A one-dimensional cluster A₃B₃ with contact forces

The real line holds three bosons A of mass 4 and three bosons B of mass 1. H = Σpᵢ²/2mᵢ + Σgᵢⱼδ(xᵢ − xⱼ) over 15 pairs (ħ = 1), where g(AA) = −2, g(AB) = −3 and g(BB) = 1. Is A₃B₃ stable, and where is the bottom E of its spectrum?

Decimal bounds, including those on the margin of stability, are rounded outwards (lower ones down, upper ones up). Percentages come from the printed bounds.

A pair of reduced mass μ has the cusp exp(−κ|x|), with κ = −μg: κ(AA) = 2 × 2 = 4, κ(AB) = 3 × 4/5 = 12/5 and κ(BB) = −1 × 1/2 = −1/2. So A₂ is bound at −½ × 4 × 2 = −4 and AB is bound at −½ × 12/5 × 3 = −18/5.

Hall–Post: the internal kinetic energy is the sum of the pairs' relative ones with weights (mᵢ + mⱼ)/15, and each weight divides that pair's energy. Dropping the BB repulsion leaves E ≥ −3 × 4/(8/15) − 9 × (18/5)/(1/3) = −1197/10 = −119.7000.

Barta: E is at least the least Hψ/ψ of any positive ψ. The product ψ of the 15 cusps cancels every δ, and decays in each gap at the rate a = Σκ of the pairs spanning it. With vᵢ = −∂ᵢ ln ψ/mᵢ, the ten orderings up to reflection have
ordering | a | v | Hψ/ψ = −Σ½mv² | probability
AAABBB | 76/5, 112/5, 108/5, 67/5, 31/5 | −19/5, −9/5, 1/5, 41/5, 36/5, 31/5 | −571/5 | 0.0678
AABABB | 76/5, 112/5, 19, 67/5, 31/5 | −19/5, −9/5, 17/5, 7/5, 36/5, 31/5 | −451/5 | 0.0771
AABBAB | 76/5, 112/5, 19, 83/5, 31/5 | −19/5, −9/5, 17/5, 12/5, 13/5, 31/5 | −1919/25 | 0.0623
AABBBA | 76/5, 112/5, 19, 83/5, 76/5 | −19/5, −9/5, 17/5, 12/5, 7/5, 19/5 | −1847/25 | 0.0254
ABAABB | 76/5, 83/5, 19, 67/5, 31/5 | −19/5, −7/5, −3/5, 7/5, 36/5, 31/5 | −1991/25 | 0.1041
ABABAB | 76/5, 83/5, 19, 83/5, 31/5 | −19/5, −7/5, −3/5, 12/5, 13/5, 31/5 | −331/5 | 0.0840
ABABBA | 76/5, 83/5, 19, 83/5, 76/5 | −19/5, −7/5, −3/5, 12/5, 7/5, 19/5 | −1583/25 | 0.0343
ABBAAB | 76/5, 83/5, 19, 83/5, 31/5 | −19/5, −7/5, −12/5, 3/5, 13/5, 31/5 | −331/5 | 0.0840
BAAABB | 31/5, 83/5, 19, 67/5, 31/5 | −31/5, −13/5, −3/5, 7/5, 36/5, 31/5 | −2063/25 | 0.2551
BAABAB | 31/5, 83/5, 19, 83/5, 31/5 | −31/5, −13/5, −3/5, 12/5, 13/5, 31/5 | −1727/25 | 0.2059
The least value, in AAABBB, proves E ≥ −571/5 = −114.2000. The probabilities go as 1/Πa, and averaging with their unrounded values gives E ≤ −78.2160.

The v need not be a gradient. Squaring ∂ᵢ + mᵢvᵢ proves E ≥ −max Σ½mv² whenever the separation speeds of two neighbours, before and after their exchange, add up to at least −2g: 4 for AA, 6 for AB and −2 for BB. The optimum rounds to this, with v reversed and negated in mirror images.
ordering | v | Σ½mv²
AAABBB | −3.44, −1.44, 0.56, 6.77, 5.77, 4.77 | 79.38095
AABABB | −3.74, −1.74, 2.19, 1.98, 6.39, 5.39 | 79.21135
AABBAB | −3.86, −1.86, 2.58, 1.58, 3.17, 6 | 79.3926
AABBBA | −3.87, −1.87, 3.03, 2.03, 1.03, 4.2 | 79.40895
ABAABB | −4.06, −2.27, −0.2, 1.8, 6.58, 5.58 | 79.32005
ABABAB | −4.21, −2.04, −0.48, 1.93, 3.15, 6.24 | 79.16605
ABABBA | −4.25, −1.7, −0.6, 2.4, 1.4, 4.31 | 79.3022
ABBAAB | −4.25, −1.71, −2.71, 0.88, 2.88, 6.33 | 79.43115
BAAABB | −6.7, −2.49, −0.49, 1.51, 6.76, 5.76 | 79.3232
BAABAB | −6.59, −2.76, −0.76, 2.24, 2.99, 6.45 | 79.2947
In BAAABB, for instance, BA has 4.21 + 1.79 = 6 with ABAABB, AA has 2 × 2 = 4, AB has 5.25 + 0.75 = 6 with BAABAB and BB has 2 × (−1) = −2. Hence E ≥ −79.43115.

For an upper bound, let the rate in a gap depend freely on the two groups that it separates: a = 15.6 for A–A₂B₃, 6.1 for B–A₃B₂, 22.1 for A₂–AB₃, 17.4 for AB–A₂B₂, 12.7 for B₂–A₃B, 19.6 for A₃–B₃ and 19.6 for A₂B–AB₂.
ordering | probability | v | Σ½mv² | contacts Σga
AAABBB | 0.0825 | −3.9, −1.625, 0.625, 6.9, 6.6, 6.1 | 100.7 | −31.2 − 44.2 − 58.8 + 12.7 + 6.1 = −115.4
AABABB | 0.0825 | −3.9, −1.625, 2.5, 1.725, 6.6, 6.1 | 85.16 | −31.2 − 66.3 − 58.8 − 38.1 + 6.1 = −188.3
AABBAB | 0.0602 | −3.9, −1.625, 2.5, 2.2, 2.825, 6.1 | 75.81 | −31.2 − 66.3 + 19.6 − 52.2 − 18.3 = −148.4
AABBBA | 0.0235 | −3.9, −1.625, 2.5, 2.2, 1.8, 3.9 | 73.29 | −31.2 − 66.3 + 19.6 + 17.4 − 46.8 = −107.3
ABAABB | 0.1048 | −3.9, −1.8, −0.55, 1.725, 6.6, 6.1 | 78.98 | −46.8 − 52.2 − 39.2 − 38.1 + 6.1 = −170.2
ABABAB | 0.0765 | −3.9, −1.8, −0.55, 2.2, 2.825, 6.1 | 69.63 | −46.8 − 52.2 − 58.8 − 52.2 − 18.3 = −228.3
ABABBA | 0.0299 | −3.9, −1.8, −0.55, 2.2, 1.8, 3.9 | 67.11 | −46.8 − 52.2 − 58.8 + 17.4 − 46.8 = −187.2
ABBAAB | 0.0765 | −3.9, −1.8, −2.2, 0.55, 2.825, 6.1 | 69.63 | −46.8 + 17.4 − 58.8 − 34.8 − 18.3 = −141.3
BAAABB | 0.2680 | −6.1, −2.825, −0.55, 1.725, 6.6, 6.1 | 81.51 | −18.3 − 34.8 − 39.2 − 38.1 + 6.1 = −124.3
BAABAB | 0.1956 | −6.1, −2.825, −0.55, 2.2, 2.825, 6.1 | 72.16 | −18.3 − 34.8 − 58.8 − 52.2 − 18.3 = −182.4
The unrounded entries give E ≤ −78.6932, and sums of 3, 8 and 24 such functions, which lack in–out correlation between identical particles, give −78.7447, −78.8078 and −78.8326 (1.3 s).

Against E ≤ −78.8326, relative gaps are 52% for Hall–Post, 45% for Barta and 0.61% for the unrounded v, whose bound is −79.3150 (40 ms). Dropping the BB repulsion lowers that to −88.003. Uncertified, the optimum's multipliers (and the trial state) give probability 0.266 (0.264) to BAAABB, 0.181 (0.195) to BAABAB and 0.110 (0.106) to ABAABB, the trial state's three likeliest orderings, while ⟨δ⟩ is 7.35 (7.43) for AA, 4.54 (4.50) for AB and 2.67 (2.75) for BB.

The same bound on the fragments gives thresholds of at least −60.2275 for B + A₃B₂, at least −39.0356 for B₂ + A₃B, at least −33.3782 for A + A₂B₃, at least −28.7167 for AB + A₂B₂, at least −21.5567 for A₂B + AB₂, −16 for A₃ + B₃ and at least −12.1395 for A₂ + AB₃. So A₃B₃ is stable, by at least 18.6051, or about 24% of |E|.